Stacking of close-packed layers, with J₁, J₂, J₄, K and L

An infinite stack of close-packed layers has each layer in position A, B or C, unlike the one below. Let σᵢ = +1 if the step to layer i is A→B, B→C or C→A, and −1 otherwise. The energy is the sum over i of w = −J₁σᵢ₋₁σᵢ − J₂σᵢ₋₂σᵢ − J₄σᵢ₋₄σᵢ − Kσᵢ₋₃σᵢ₋₂σᵢ₋₁σᵢ − Lσᵢ₋₅σᵢ₋₃σᵢ₋₂σᵢ. Bound the least energy per layer, E₀, over all sequences, for (J₁, J₂, J₄, K, L) = (−1, −4, −1, −1, −2), (−2, −2, −2, 1, −2) and (−2, −2, −1, −2, −1).

Call a layer h if its two neighbours have the same position, and c otherwise. Then σ changes sign exactly at the h layers, so the letters fix every term. A sequence is a walk v → v′ on 16 states, the last four symbols, and w(x) is the cost of appending x. For any function u, u(v′) − u(v) telescopes, so E₀ ≥ min [w + u(v′) − u(v)] over all steps. Any cycle's mean cost is an upper bound, and the best u reaches the minimum mean cycle.

For (−1, −4, −1, −1, −2), no step is cheaper than appending h to cccc, so E₀ ≥ −1 − 4 − 1 − 1 − 2 = −9.

v | w(c) | w(h)
cccc | 9 | −9
ccch | −5 | 5
cchc | 5 | −5
cchh | −5 | 5
chcc | 3 | −3
chch | 1 | −1
chhc | 3 | −3
chhh | −3 | 3
hccc | 5 | −5
hcch | −1 | 1
hchc | 1 | −1
hchh | −1 | 1
hhcc | 7 | −7
hhch | −3 | 3
hhhc | 7 | −7
hhhh | −7 | 7

Write the state as abde, with c = +1 and h = −1. A linear program finds the best polynomial u of each degree.
Karp's algorithm finds the cycle (ccchchhhch) = 20H, which gives E₀ ≤ −12/5. Gaps are relative to the full range of the energy per layer, from the minimum to the maximum mean cycle, 57/5.
Degree 1, 4 coefficients: u = −e/2 gives E₀ ≥ −8, a gap of 49%.
Degree 2, 10 coefficients: u = (−10a − 11b − 21d − 30e − 58ab − 32ad − 76bd − 31be − 85de)/40 gives E₀ ≥ −27/10, a gap of 2.6%.
Degree 3, 14 coefficients: u = (2ae + abd + 5ade + bde − 3a − 7b − 11d − 11e − 24ab − 10ad − 32bd − 12be − 34de − 3abe)/16 gives E₀ ≥ −5/2, a gap of 0.88%.
Degree 4, 15 coefficients: u = (abd + 11ade − 10a − 19b − 28d − 29e − 64ab − 23ad − 80bd − 31be − 88de − 18abe − 9abde)/40 gives E₀ ≥ −12/5. Then no excess Δ = w + u(v′) − u(v) + 12/5 is negative:

v | u | Δ(c) | Δ(h)
cccc | −387/40 | 57/5 | 8/5
ccch | −59/40 | 0 | 48/5
cchc | 9/8 | 38/5 | 0
cchh | 29/40 | 0 | 28/5
chcc | 53/40 | 0 | 3/5
chch | 149/40 | 22/5 | 0
chhc | 133/40 | 0 | 1/5
chhh | −43/40 | 0 | 7/5
hccc | −163/40 | 9/5 | 0
hcch | 101/40 | 0 | 8/5
hchc | 189/40 | 0 | 2/5
hchh | 93/40 | 12/5 | 0
hhcc | −83/40 | 37/5 | 0
hhch | 33/8 | 0 | 18/5
hhhc | −19/40 | 39/5 | 0
hhhh | −203/40 | 0 | 47/5

Δ vanishes along hhch → hchc → chcc → hccc → ccch → cchc → chch → hchh → chhh → hhhc → hhch, which repeats (ccchchhhch), the polytype 20H with layers ABCABACACABACBABCBCB, so E₀ = (J₂ + 3J₄ − K + 3L)/5 = −12/5. No other cycle ties. A cheapest fault, …(ccchchhhch) chhhch (ccchchhhch)…, pays 2/5 on hchc → chch. Now vary L alone. As E₀ is concave, certificates at the crossings and limits (not shown) prove the whole table.

a ground state | E₀ | range
(cchh) = 12R | L | L ≤ −7/2
(ccchchhhhch) = 33R | (9L − 7)/11 | −7/2 ≤ L ≤ −31/12
(ccchchhhch) = 20H | (3L − 6)/5 | −31/12 ≤ L ≤ −7/4
(chchhh) = 6H | (L − 5)/3 | −7/4 ≤ L ≤ −1
(chchh) = 10H | (−11 − L)/5 | −1 ≤ L ≤ −1/6
(chh) = 9R | (−7 − 3L)/3 | L ≥ −1/6

For (−2, −2, −2, 1, −2), no step is cheaper than appending h to hhhc, so E₀ ≥ −2 − 2 − 2 − 1 − 2 = −9.

v | w(c) | w(h)
cccc | 7 | −7
ccch | −5 | 5
cchc | 5 | −5
cchh | 1 | −1
chcc | −1 | 1
chch | 3 | −3
chhc | 5 | −5
chhh | 1 | −1
hccc | 3 | −3
hcch | −1 | 1
hchc | 1 | −1
hchh | 5 | −5
hhcc | 3 | −3
hhch | −1 | 1
hhhc | 9 | −9
hhhh | −3 | 3

Karp's algorithm finds the cycle (chhhh) = 15R, which gives E₀ ≤ −17/5. Gaps are relative to the full range, 52/5.
Degree 1, 4 coefficients: u = d gives E₀ ≥ −7, a gap of 35%.
Degree 2, 10 coefficients: u = (5be − 15a − 38b − 46d − 31e − 19ab − 28ad − 42bd − 27de)/23 gives E₀ ≥ −87/23, a gap of 3.7%.
Degree 3, 14 coefficients: u = (5abd − 7a − 11b − 9d − 8e − 7ab − 11ad − 2ae − 9bd − 10de − 6abe)/10 gives E₀ ≥ −17/5. Then no excess Δ = w + u(v′) − u(v) + 17/5 is negative:

v | u | Δ(c) | Δ(h)
cccc | −15/2 | 52/5 | 8/5
ccch | −23/10 | 0 | 56/5
cchc | −7/10 | 36/5 | 0
cchh | 1/2 | 36/5 | 4
chcc | −19/10 | 12/5 | 32/5
chch | 9/10 | 8 | 0
chhc | 33/10 | 28/5 | 0
chhh | 21/10 | 8/5 | 0
hccc | −19/10 | 4/5 | 0
hcch | 1/10 | 8/5 | 24/5
hchc | 5/2 | 0 | 4/5
hchh | 1/2 | 56/5 | 0
hhcc | 1/2 | 4 | 0
hhch | 49/10 | 0 | 0
hhhc | −7/10 | 68/5 | 0
hhhh | −3/10 | 0 | 32/5

Δ vanishes along hhhh → hhhc → hhch → hchh → chhh → hhhh, which repeats (chhhh), the polytype 15R with layers ABCBCBCACACABAB, so E₀ = (3J₁ − J₂ + 3J₄ − K + 3L)/5 = −17/5. No other cycle ties. A cheapest fault, …(chhhh) chchhhh (chhhh)…, pays 4/5 on hchc → chch. Now vary J₂ alone.

a ground state | E₀ | range
(ch) = 4H | 3 + J₂ | J₂ ≤ −8
(chchhh) = 6H | (J₂ − 7)/3 | −8 ≤ J₂ ≤ −7/2
(chchhhh) = 14H | (J₂ − 21)/7 | −7/2 ≤ J₂ ≤ −7/3
(chhhh) = 15R | (−19 − J₂)/5 | −7/3 ≤ J₂ ≤ 6
(h) = 2H | 1 − J₂ | J₂ ≥ 6

For (−2, −2, −1, −2, −1), no step is cheaper than appending h to cccc, so E₀ ≥ −2 − 2 − 1 − 2 − 1 = −8.

v | w(c) | w(h)
cccc | 8 | −8
ccch | 0 | 0
cchc | 2 | −2
cchh | −2 | 2
chcc | 4 | −4
chch | 4 | −4
chhc | 2 | −2
chhh | −2 | 2
hccc | 6 | −6
hcch | 2 | −2
hchc | 0 | 0
hchh | 0 | 0
hhcc | 6 | −6
hhch | 2 | −2
hhhc | 4 | −4
hhhh | −4 | 4

Karp's algorithm finds the cycle (cchh) = 12R, which gives E₀ ≤ −2. Gaps are relative to the full range, 10.
Degree 1, 4 coefficients: u = −e gives E₀ ≥ −6, a gap of 40%.
Degree 2, 10 coefficients: u = (−a − 2b − 3d − 4e − ab − 2ad − 2bd − 3be − 3de)/2 gives E₀ ≥ −2. Then no excess Δ = w + u(v′) − u(v) + 2 is negative:

v | u | Δ(c) | Δ(h)
cccc | −21/2 | 10 | 4
ccch | −1/2 | 2 | 6
cchc | −1/2 | 2 | 2
cchh | 7/2 | 0 | 2
chcc | −5/2 | 2 | 4
chch | 3/2 | 4 | 0
chhc | 7/2 | 0 | 0
chhh | 3/2 | 0 | 2
hccc | −13/2 | 4 | 2
hcch | 7/2 | 0 | 0
hchc | −1/2 | 0 | 4
hchh | 7/2 | 2 | 0
hhcc | −1/2 | 2 | 0
hhch | 7/2 | 0 | 0
hhhc | 3/2 | 4 | 0
hhhh | −1/2 | 0 | 6

Δ vanishes along cchh → chhc → hhcc → hcch → cchh, which repeats (cchh), the polytype 12R with layers ABCACABCBCAB, so E₀ = K + L − J₄ = −2. The only other such cycle, (chhh) = 8H, shares no state with it, so there is no residual entropy. Now vary J₂ alone.

a ground state | E₀ | range
(ch) = 4H | 4 + J₂ | J₂ ≤ −9
(chchh) = 10H | (2 + 3J₂)/5 | −9 ≤ J₂ ≤ −4
(cchh) = 12R | −2 | −4 ≤ J₂ ≤ 0
(chhhh) = 15R | (−10 − J₂)/5 | 0 ≤ J₂ ≤ 5
(h) = 2H | 2 − J₂ | J₂ ≥ 5